Choosing moments to bound the energy of an open sawtooth chain of 4 triangles in the Hubbard model

The nine sites have one orbital each, and the 12 bonds are 1–2–3–4–5, 1–6, 2–6, 2–7, 3–7, 3–8, 4–8, 4–9 and 5–9. The Hamiltonian is H = −t Σ hᵢⱼ + U Σ nᵢ↑nᵢ↓, where hᵢⱼ = Σσ (c†ᵢσ cⱼσ + h.c.) hops along a bond. Here t = 1 and U = 3, so energies are in units of t.

E₀ is the lowest energy of this finite lattice model with seven electrons. Which of 10 families of constraints raise a lower bound on it most?

Bounds are rounded outwards (lower ones down, upper ones up), and in the table of candidates, shares between 1.5% and 2% are rounded down. Unless stated otherwise, gaps and percentages come from the printed numbers.

The one-electron levels are −2.947, −2.170, −1.159, −0.311, 1 (twice), 1.286, 1.481 and 1.821, so seven free electrons leave an open shell, with one in the orbital at −0.311, at a total of −12.86. With the interaction, the best determinant found gives E₀ ≤ −9.0714, and a Lanczos vector of spin 1/2 over 10,584 determinants gives E₀ ≤ −9.9119. Their difference, 0.8405, serves as the correlation energy.

A ground state chosen with total Sᶻ = ½ makes the matrix ⟨A†B⟩ positive semidefinite for A, B in any list of operators, and has ⟨A†(Σnᵢ − 7)⟩ = ⟨A†(Sᶻ − ½)⟩ = 0, so the least ⟨H⟩ under these conditions is a lower bound. The first list has 1, cᵢσ, nᵢ, nᵢ↑nᵢ↓, cᵢ↑cᵢ↓, the spins Sᵢ and their adjoints. Averaging over the eight permutations of the sites that preserve H leaves 169 unknown moments, and the bound is −12.8647, which up to rounding is no better than dropping the interaction. No state has the optimal moments found. They make site 3 empty, single and double with probabilities p₀ = 0.150, p₁ = 0.850 and p₂ = 0.000, for which Cauchy–Schwarz limits √(⟨h₂₃⟩² + ⟨h₃₄⟩² + ⟨h₃₇⟩² + ⟨h₃₈⟩²) to √(8p₁)(√p₀ + √p₂) = 1.01, yet they have √(0.746² + 0.746² + 1.139² + 1.139²) = 1.93.

At site 2 the equations of motion are
  [c₂↑, H] = −c₁↑ − c₃↑ − c₆↑ − c₇↑ + 3n₂↓c₂↑,
  [n₂↓c₂↑, H] = 3n₂↓c₂↑ − (n₂↓c₁↑ − S⁻₂c₁↓ + c†₁↓c₂↑c₂↓) − (n₂↓c₃↑ − S⁻₂c₃↓ + c†₃↓c₂↑c₂↓) − (n₂↓c₆↑ − S⁻₂c₆↓ + c†₆↓c₂↑c₂↓) − (n₂↓c₇↑ − S⁻₂c₇↓ + c†₇↓c₂↑c₂↓).
They suggest some of these 10 candidates, each taken together with adjoints, spin-rotated images and i ↔ j:
- Hubbard operators: nᵢ↓cᵢ↑ on the 9 sites
- bond hops: c†ᵢσ cⱼσ′ on the 12 bonds
- spin-dressed electrons: Sᶻᵢcⱼ↑ + S⁻ᵢcⱼ↓ on the 12 bonds
- charge-dressed electrons: nᵢcⱼ↑ on the 12 bonds
- pair-dressed holes: c†ⱼ↓cᵢ↑cᵢ↓ on the 12 bonds
- spin twists: Sᵢ×Sⱼ on the 12 bonds
- assisted hops: Σσ (nᵢ,−σ − ½)c†ᵢσ cⱼσ on the 12 bonds
- distant spin dressings: Sᶻᵢcₖ↑ + S⁻ᵢcₖ↓ on the 12 pairs i, k two bonds apart
- two-site density matrices: ρ ⪰ 0 on the 12 bonds
- three-site density matrices: ρ ⪰ 0 on the 16 connected triples

Each round tries every candidate left. The table gives the share of the remaining gap that it closes, and the best is kept. A row ends when its family is kept. We stop after six rounds. Figures for sets whose bounds aren't printed use unrounded values.

candidate | round 1 | round 2 | round 3 | round 4 | round 5 | round 6
Hubbard operators | 88%
bond hops | 82% | 27% | 16% | 6% | 2% | 1.9%
spin-dressed electrons | 0% | 68%
charge-dressed electrons | 44% | 46% | 50% | 29% | 28% | 31%
pair-dressed holes | 57% | 32% | 30% | 42%
spin twists | 0% | 0% | 0.4% | <0.1% | 0% | 0%
assisted hops | 58% | 1.7% | 11% | 1.5% | 0.2% | 1%
distant spin dressings | 0% | 41% | 35% | 26% | 32%
two-site density matrices | 49% | 25% | 17% | 0% | 0% | 0%
three-site density matrices | 81% | 62% | 54%

round | added | moments | largest block | seconds for the kept set | E₀ ≥ | gap/correlation energy
1 | Hubbard operators | 239 | 11 | 0.1 | −10.2527 | 41%
2 | spin-dressed electrons | 587 | 17 | 0.5 | −10.0223 | 13%
3 | three-site density matrices | 1369 | 17 | 3.5 | −9.9632 | 6.1%
4 | pair-dressed holes | 1721 | 26 | 4.3 | −9.9419 | 3.6%
5 | distant spin dressings | 2391 | 34 | 10 | −9.9323 | 2.4%
6 | charge-dressed electrons | 3083 | 43 | 20 | −9.9260 | 1.7%

The spin-dressed electrons work together with the Hubbard operators: they raise the bound by under 0.001 in round 1, but by 0.2304 in round 2. Once the Hubbard operators are in, the gain from bond hops falls from 2.422 to 0.093. Leaving one family out of the final set multiplies its gap by 4.1 (Hubbard operators), 2.7 (spin-dressed electrons), 1.57 (three-site density matrices), 1.75 (pair-dressed holes), 1.53 (distant spin dressings) and 1.45 (charge-dressed electrons).

Here are some uncertified moments of the optima found, beside the symmetry-averaged trial state's. Spin correlations are left out where the energy needn't fix them yet.

moment | round 1 | round 2 | round 6 | trial state
⟨n₁⟩ | 0.760 | 0.764 | 0.767 | 0.768
⟨n₂⟩ | 0.753 | 0.744 | 0.735 | 0.734
⟨n₃⟩ | 0.789 | 0.810 | 0.820 | 0.820
⟨n₇⟩ | 0.834 | 0.824 | 0.822 | 0.820
⟨n₁↑n₁↓⟩ | 0.058 | 0.068 | 0.071 | 0.072
⟨n₂↑n₂↓⟩ | 0.086 | 0.088 | 0.089 | 0.090
⟨n₃↑n₃↓⟩ | 0.089 | 0.100 | 0.107 | 0.108
⟨n₇↑n₇↓⟩ | 0.046 | 0.058 | 0.063 | 0.065
⟨h₁₂⟩ | 0.954 | 0.978 | 0.982 | 0.983
⟨h₁₆⟩ | 1.362 | 1.364 | 1.379 | 1.384
⟨h₂₃⟩ | 0.750 | 0.733 | 0.733 | 0.729
⟨h₂₇⟩ | 0.967 | 0.917 | 0.899 | 0.898
⟨h₃₇⟩ | 1.015 | 1.035 | 1.032 | 1.036
⟨S₁·S₂⟩ | – | −0.122 | −0.121 | −0.120
⟨S₁·S₆⟩ | – | −0.314 | −0.316 | −0.318
⟨S₂·S₃⟩ | – | −0.067 | −0.065 | −0.063
⟨S₂·S₇⟩ | – | −0.125 | −0.113 | −0.111

The mean occupations per one-electron orbital, each rounded on its own, are:

level | round 1 | round 2 | round 6 | trial state
−2.947 | 1.964 | 1.946 | 1.941 | 1.940
−2.170 | 1.934 | 1.922 | 1.920 | 1.920
−1.159 | 1.734 | 1.843 | 1.872 | 1.877
−0.311 | 1.088 | 1.000 | 0.981 | 0.982
1.000 | 0.079 | 0.082 | 0.077 | 0.076
1.286 | 0.069 | 0.066 | 0.070 | 0.067
1.481 | 0.038 | 0.035 | 0.034 | 0.034
1.821 | 0.015 | 0.024 | 0.027 | 0.027

With the multipliers checked in interval arithmetic, the families kept give −9.9260 ≤ E₀ ≤ −9.9119. For other values of U, here is the bracket with the first list and Hubbard operators, and the share of it that one more family closes.

U | −8 | −2 | 1 | 2 | 4 | 8 | 16
E₀ ≤ | −29.715 | −15.939 | −11.675 | −10.700 | −9.278 | −7.734 | −6.545
E₀ ≥ | −31.096 | −16.279 | −11.746 | −10.908 | −9.726 | −8.388 | −7.304
bond hops | 12% | 36% | 35% | 32% | 23% | 13% | 13%
spin-dressed electrons | 18% | 36% | 67% | 68% | 66% | 61% | 58%
charge-dressed electrons | 34% | 55% | 61% | 55% | 38% | 21% | 16%
pair-dressed holes | 34% | 46% | 45% | 38% | 27% | 16% | 10%
spin twists | 0% | 0% | 0% | 0% | 0% | 0% | 0%
assisted hops | 4% | 1% | 0% | 0.4% | 4% | 10% | 24%
distant spin dressings | 6% | 23% | 45% | 44% | 39% | 33% | 30%
two-site density matrices | 25% | 31% | 32% | 29% | 23% | 17% | 14%
three-site density matrices | 67% | 67% | 63% | 63% | 60% | 53% | 48%